Stretching zero-point energy of (trichloromethyl)silane

Consider the 7 bonds of (trichloromethyl)silane (SMILES [SiH3]C(Cl)(Cl)Cl), leaving out all other motion: 1, 2 and 3 are C–Cl (1.802 Å, a = 1.76 Å⁻¹); 4 is C–Si (1.927 Å, a = 1.48 Å⁻¹); 5, 6 and 7 are Si–H (1.486 Å, a = 1.46 Å⁻¹). With Δrᵢ a bond's extension and aᵢ its Morse parameter, let xᵢ = aᵢΔrᵢ ∈ ℝ, pᵢ = −i∂/∂xᵢ and yᵢ = 1 − exp(−xᵢ). Wilson's kinetic matrix and B3LYP/def2-SVP force constants, rounded and without couplings under 0.4%, give symmetric matrices g and f. In cm⁻¹, H = p·gp + y·fy, with

p·gp = 5.845(p₁² + p₂² + p₃²) + 4.397p₄² + 36.94(p₅² + p₆² + p₇²) − 2.922(p₁p₂ + p₁p₃ + p₂p₃) − 2.421(p₁p₄ + p₂p₄ + p₃p₄) − 0.798(p₄p₅ + p₄p₆ + p₄p₇) − 0.9226(p₅p₆ + p₅p₇ + p₆p₇),
y·fy = 22700(y₁² + y₂² + y₃²) + 30540y₄² + 34750(y₅² + y₆² + y₇²) + 7176(y₁y₂ + y₁y₃ + y₂y₃) + 2203(y₁y₄ + y₂y₄ + y₃y₄) + 453.4(y₄y₅ + y₄y₆ + y₄y₇) + 506(y₅y₆ + y₅y₇ + y₆y₇).

Bound its lowest eigenvalue E. All claims are about this model, not about experiment.

Bounds, including any figure marked "at least", are rounded outwards (lower ones down, upper ones up); within lower bounds, ε and d·η/2 are rounded up, and the bonds' energies down. The percentages below come from the printed numbers.

Uncoupled, each bond would be a Morse oscillator with energy √(gᵢᵢfᵢᵢ) − gᵢᵢ/4, in all 3·362.793 + 365.349 + 3·1123.754 = 4824.990. Since |2gᵢⱼpᵢpⱼ| ≤ ε(gᵢᵢpᵢ² + gⱼⱼpⱼ²) for ε = |gᵢⱼ|/√(gᵢᵢgⱼⱼ), and likewise for f, paying for the cross terms leaves the shares (0.261, 0.261, 0.261, 0.187, 0.942, 0.942, 0.942) of the gᵢᵢ and (0.64, 0.64, 0.64, 0.853, 0.977, 0.977, 0.977) of the fᵢᵢ. So E ≥ 3·148.49 + 146.14 + 3·1078.22 = 3826.27, and with one quantum in bond 4 the next level is at least 4117.34.

Completing a square with any vector field F(x) gives p·gp ≥ div F − F·g⁻¹F. Take F = N(y − η) for a matrix N with diagonal d, so that div F = Σdᵢ(1 − yᵢ), and put η = f⁻¹d/2. What remains is a quadratic form, and

E ≥ tr N − d·η/2 whenever f − Nᵀg⁻¹N ⪰ 0.

For N = diag(213.7, 213.7, 213.7, 177.6, 1112.3, 1112.3, 1112.3) that matrix has the pivots 10600, 10100, 9390, 10200, 947, 713, 16.8, and E ≥ 4155.6 − 27.61. The choice N = √(gf) makes the matrix vanish. Its trace is half the sum of the harmonic frequencies 427.3, 747.3, 747.3, 818.6, 2253.6, 2271.8, 2271.8, which before their rounding is at least 4768.92. It has d = (340.50, 340.50, 340.50, 348.95, 1132.83, 1132.83, 1132.83) and η = (0.00552, 0.00552, 0.00552, 0.00476, 0.0160, 0.0160, 0.0160), whose unrounded values give d·η/2 ≤ 30.90.

From above, take the product of exp(−bᵢ(1 − mᵢ)xᵢ + bᵢyᵢ), with b = (62.32, 62.32, 62.32, 83.34, 30.67, 30.67, 30.67) and means ⟨y⟩ = m = (0.00591, 0.00591, 0.00591, 0.005, 0.016, 0.016, 0.016). Its energy is 2397.70 (kinetic) + 2397.80 (variances) + 31.27 (m·fm). Ritz's method multiplies it by polynomials in y. Each distance below is to the best opposite bound, 4738.02 or 4738.43, relative to the anharmonic correction 30.90.

method | bound | distance | time
N diagonal | ≥ 4127.99 | 1980% | 40 ms
N on bonds that meet (31 entries) | ≥ 4737.82 | 2.0% | 50 ms
N full (49 entries) | ≥ 4738.02 | 1.3% | 20 ms
degree 0 (1 function) | ≤ 4826.8 | 287% | 50 ms
degree 2 (36 functions) | ≤ 4752.4 | 47% | 50 ms
degree 4 (330 functions) | ≤ 4741.0 | 9.6% | 60 ms
degree 6 (1716 functions) | ≤ 4738.84 | 2.7% | 100 ms
degree 8 (6435 functions) | ≤ 4738.43 | 1.3% | 500 ms

Temple's inequality cannot start, since 4117.34 is 621 below the trial energy. So 4738.02 ≤ E ≤ 4738.43 for (trichloromethyl)silane, and the uncoupled value is too high by at least 86.

Forcing some entries of N to zero, and maximizing its trace again, shows what the 5 kinds of pair with the largest |NᵢⱼNⱼᵢ| are worth; the loss is the fall in the lower bound. Couplings are relative to the geometric mean of the diagonal, and the correlation of the y's is the Ritz state's.

pairs | bonds | in g | in f | correlation | loss
(1,4) (2,4) (3,4) | C–Cl, C–Si | −0.239 | 0.042 | −0.153 | 180
(1,2) (1,3) (2,3) | C–Cl, C–Cl | −0.250 | 0.158 | −0.207 | 180
(4,5) (4,6) (4,7) | C–Si, Si–H | −0.031 | 0.007 | −0.017 | 11
(5,6) (5,7) (6,7) | Si–H, Si–H | −0.012 | 0.007 | −0.010 | 18
(1,5) (1,6) (2,5) (2,7) (3,6) (3,7) | C–Cl, Si–H | 0 | 0 | −8×10⁻⁵ | <0.3

For other masses, recalculate the full N, and the Ritz value at degree 8 with b and m adapted to the new g. A deuteron on bond 5 makes g₅₅ = 19.13 and 4424.51 ≤ E ≤ 4424.92.

Gaps and ratios use the printed bounds unless stated. Intermediate decimals and uncertified values are each rounded from full precision. The final lower bound is that of the full N, kept to eight decimals.